Interstitial ordering on the stacked triangular lattice, with V₁, V₂, V₃′ and W

The infinite stacked triangular lattice consists of the integer points (x, y, z), with metric R² = x² + xy + y² + 2z². Each site has an occupation n = 0 or 1, and H = Σ V nᵢnⱼ + Σ W nᵢnⱼnₖ, counting each pair once, with couplings labelled by symmetry class. The particles model guest atoms in the galleries of a layered host, ignoring any lower symmetry of the host. W acts on every image of the triangle (0,0,0), (1,0,0), (1,1,0) (6 per site).

class | R² | example | pairs per site
1 | 1 | (0,0,0) to (1,0,0) | 3
2 | 2 | (0,0,0) to (0,0,1) | 1
3′ | 3 | (0,0,0) to (1,1,0), Δz = 0 | 3

Bound the least energy per site E₀ at each filling θ from 0 to 1, for (V₁, V₂, V₃′, W) = (5, 5, −4, 2), (10, 2, 1, 1), (12, 5, 3, −2), (3, 1, 1, 1) and (6, 2, −1, 1).

With spatial averages θ = ⟨n⟩, P = ⟨nᵢnⱼ⟩ and T = ⟨nᵢnⱼnₖ⟩, the energy per site is E = 3V₁P₁ + V₂P₂ + 3V₃′P₃′ + 6WT. An inequality that holds in every state of a small cluster can be averaged over all the cluster's symmetry images. That makes it a linear constraint on these moments in any configuration, periodic or not. Below, a, b, c, … are the values on a cluster's sites, in order, and brackets give the classes of their pairs. Coexisting domains of two structures attain the chord between their points (θ, E). Kanamori's method proves a chord to be E₀ by writing E minus the chord as a sum of nonnegative terms.

For (5, 5, −4, 2), E = 15P₁ + 5P₂ − 12P₃′ + 12T. A search of periodic cells suggests these structures, with moments (θ, P₁, P₂, P₃′, T):
I: the empty lattice; (0, 0, 0, 0, 0); E = 0
II: particles only where x − y − z ≡ 0 mod 3 (3-site cell); (1/3, 0, 0, 1/3, 0); E = −4
III: particles only where 2x − 2y + 3z ≡ 0, 1, 2 mod 6 (6-site cell); (1/2, 1/6, 0, 1/2, 1/6); E = −3/2
IV: vacancies only where x − y − z ≡ 0 mod 3 (3-site cell); (2/3, 1/3, 1/3, 2/3, 1/3); E = 8/3
V: the full lattice; (1, 1, 1, 1, 1); E = 20

On the triangle a (0,0,0), b (1,0,0), c (1,1,0) [ab, bc in class 1; ac in 3′; abc in T], ⟨a(1−b)(1−c) + c(1−a)(1−b)⟩ = 2θ − 2P₁ − 2P₃′ + 2T, so L₁ = θ − P₁ − P₃′ + T ≥ 0.
Chord I–II is exact, as E + 12θ = 12L₁ + 27P₁ + 5P₂ ≥ 0.
On the equilateral triangle a (0,0,0), b (1,0,0), c (0,1,0) [all pairs in class 1], the integer N = a+b+c has ⟨N⟩ = 3θ and ⟨N²⟩ = 3θ + 6P₁, so (N−1)(N−2) ≥ 0 gives L₂ = 1 − 3θ + 3P₁ ≥ 0.
Chord II–III is exact, as E − (15θ − 9) = 12L₁ + 9L₂ + 5P₂ ≥ 0.
On (0,0,0), (0,0,1) [in class 2], L₃ = ⟨(1−a)(1−b)⟩ = 1 − 2θ + P₂ ≥ 0.
Chord III–IV is exact, as E − (25θ − 14) = 12L₁ + 9L₂ + 5L₃ ≥ 0.
On (0,0,0), (1,0,0) [in class 1], L₄ = ⟨(1−a)(1−b)⟩ = 1 − 2θ + P₁ ≥ 0.
Chord IV–V is exact, as E − (52θ − 32) = 12L₁ + 5L₃ + 27L₄ ≥ 0.

So at chemical potential μ the ground state has θ = 1/3 for −12 < μ < 15, θ = 1/2 for 15 < μ < 25 and θ = 2/3 for 25 < μ < 52. A linear program at fixed θ also bounds E₀, starting from the range that the one-site moment leaves each term alone (Fréchet's inequalities). The table gives its bound at the θ of II, III and IV as larger clusters are admitted, and the worst gap there, relative to the 16/3 by which II beats a random arrangement with the same θ, which has E = 4/3.

θ | 1/3 | 1/2 | 2/3 | gap
each term alone (Fréchet) | −4 | −6 | −4/3 | 84%
plus L on ≤ 3 sites | −4 | −3/2 | 8/3 | 0

For (10, 2, 1, 1), E = 30P₁ + 2P₂ + 3P₃′ + 6T. The candidates are:
I: θ = 0, E = 0
VI: particles only at (0,0,0), with periods (1,0,1), (1,0,−1), (0,2,0) (4-site cell); (1/4, 0, 0, 0, 0); E = 0
II: θ = 1/3, E = 1
VII: particles only where y + z ≡ 0 mod 2 (2-site cell); (1/2, 1/6, 0, 1/6, 0); E = 11/2
VIII: vacancies only at (0,0,0), with periods (1,0,1), (1,0,−1), (0,2,0) (4-site cell); (3/4, 1/2, 1/2, 1/2, 1/4); E = 19
V: θ = 1, E = 41

Chord I–VI is exact, as E = 30P₁ + 2P₂ + 3P₃′ + 6T ≥ 0.
On the rhombus a (0,0,0), b (1,0,0), c (0,1,0), d (1,1,0) [ab, ac, bc, bd, cd in 1; ad in 3′], N = a+b+c+d has ⟨N⟩ = 4θ and ⟨N²⟩ = 4θ + 10P₁ + 2P₃′, so (N−1)(N−2) ≥ 0 gives L₅ = 1 − 4θ + 5P₁ + P₃′ ≥ 0.
Chord VI–II is exact, as E − (12θ − 3) = 3L₅ + 15P₁ + 2P₂ + 6T ≥ 0.
Chord II–VII is exact, as E − (27θ − 8) = 5L₂ + 3L₅ + 2P₂ + 6T ≥ 0.
On the sites of L₁, L₆ = ⟨(1−a)(1−b)(1−c)⟩ = 1 − 3θ + 2P₁ + P₃′ − T ≥ 0.
On the centred triangle a (1,−1,0), b (−1,0,0), c (0,0,0), d (0,1,0) [ac, bc, cd in 1; ab, ad, bd in 3′], N = a+b+c+d has ⟨N⟩ = 4θ and ⟨N²⟩ = 4θ + 6P₁ + 6P₃′, so (N−2)(N−3) ≥ 0 gives L₇ = 3 − 8θ + 3P₁ + 3P₃′ ≥ 0.
On the rhombus a (0,0,0), b (1,0,0), c (0,1,0), d (1,1,0) [bc in 1; ad in 3′; abd, acd in T], L₈ = ⟨abcd + a(1−b)(1−c)(1−d) + (1−a)(1−b)(1−c)⟩ = 1 − 2θ + P₁ − P₃′ + 2T ≥ 0.
Chord VII–VIII is exact, as E − (54θ − 43/2) = 2L₃ + (21/2)L₆ + (1/4)L₇ + (33/4)L₈ ≥ 0.
On (0,0,0), (1,0,0), (1,1,0) [ab, bc in class 1; abc in T], L₉ = ⟨b(1−a)(1−c)⟩ = θ − 2P₁ + T ≥ 0.
Chord VIII–V is exact, as E − (88θ − 47) = 2L₃ + 42L₄ + 3L₆ + 9L₉ ≥ 0.
So θ = 1/4 for 0 < μ < 12, θ = 1/3 for 12 < μ < 27, θ = 1/2 for 27 < μ < 54 and θ = 3/4 for 54 < μ < 88.

For (12, 5, 3, −2), E = 36P₁ + 5P₂ + 9P₃′ − 12T. The candidates are:
I: θ = 0, E = 0
VI: θ = 1/4, E = 0
VII: θ = 1/2, E = 15/2
IV: θ = 2/3, E = 47/3
V: θ = 1, E = 38

On the sites of L₉, ⟨ab(1−c) + bc(1−a)⟩ = 2P₁ − 2T, so L₁₀ = P₁ − T ≥ 0.
Chord I–VI is exact, as E = 12L₁₀ + 24P₁ + 5P₂ + 9P₃′ ≥ 0.
On the sites of L₇, N = a+b+c+d has ⟨N⟩ = 4θ and ⟨N²⟩ = 4θ + 6P₁ + 6P₃′, so (N−1)(N−2) ≥ 0 gives L₁₁ = 1 − 4θ + 3P₁ + 3P₃′ ≥ 0.
On the rhombus a (0,0,0), b (1,0,0), c (0,1,0), d (1,1,0) [ab, ac, bc, bd, cd in 1; ad in 3′; abd, acd in T], L₁₂ = ⟨abc + bcd(1−a) + (1−a)(1−b)(1−c)(1−d)⟩ = 1 − 4θ + 5P₁ + P₃′ − 2T ≥ 0.
Chord VI–VII is exact, as E − (30θ − 15/2) = (3/4)L₅ + (3/4)L₁₁ + 6L₁₂ + 5P₂ ≥ 0.
Chord VII–IV is exact, as E − (49θ − 17) = 3L₂ + 5L₃ + 6L₆ + 3L₁₂ ≥ 0.
Chord IV–V is exact, as E − (67θ − 29) = 5L₃ + 15L₄ + 9L₆ + 3L₁₀ ≥ 0.
So θ = 1/4 for 0 < μ < 30, θ = 1/2 for 30 < μ < 49 and θ = 2/3 for 49 < μ < 67. At θ = 1/2 the linear program's bound, with Fréchet's inequalities always kept, drops from 15/2 to 7 without L₁₂. No other single L matters there.

For (3, 1, 1, 1), E = 9P₁ + P₂ + 3P₃′ + 6T. The candidates are:
I: θ = 0, E = 0
VI: θ = 1/4, E = 0
VII: θ = 1/2, E = 2
VIII: θ = 3/4, E = 8
V: θ = 1, E = 19

Chord I–VI is exact, as E = 9P₁ + P₂ + 3P₃′ + 6T ≥ 0.
Chord VI–VII is exact, as E − (8θ − 2) = (3/2)L₅ + (1/2)L₁₁ + P₂ + 6T ≥ 0.
Chord VII–VIII is exact, as E − (24θ − 10) = L₃ + 2L₇ + 3L₈ ≥ 0.
Chord VIII–V is exact, as E − (44θ − 25) = L₃ + 21L₄ + 3L₆ + 9L₉ ≥ 0.
So θ = 1/4 for 0 < μ < 8, θ = 1/2 for 8 < μ < 24 and θ = 3/4 for 24 < μ < 44.

For (6, 2, −1, 1), E = 18P₁ + 2P₂ − 3P₃′ + 6T. The candidates are:
I: θ = 0, E = 0
II: θ = 1/3, E = −1
VII: θ = 1/2, E = 5/2
IV: θ = 2/3, E = 20/3
VIII: θ = 3/4, E = 10
V: θ = 1, E = 23

Chord I–II is exact, as E + 3θ = 3L₁ + 21P₁ + 2P₂ + 3T ≥ 0.
Chord II–VII is exact, as E − (21θ − 8) = 5L₂ + 3L₈ + 2P₂ ≥ 0.
Chord VII–IV is exact, as E − (25θ − 10) = 5L₂ + 2L₃ + 3L₈ ≥ 0.
Chord IV–VIII is exact, as E − (40θ − 20) = 2L₃ + 15L₄ + 3L₈ ≥ 0.
Chord VIII–V is exact, as E − (52θ − 29) = 3L₁ + 2L₃ + 27L₄ + 3L₉ ≥ 0.
So θ = 1/3 for −3 < μ < 21, θ = 1/2 for 21 < μ < 25, θ = 2/3 for 25 < μ < 40 and θ = 3/4 for 40 < μ < 52.

The searches whose results were kept took 1 s.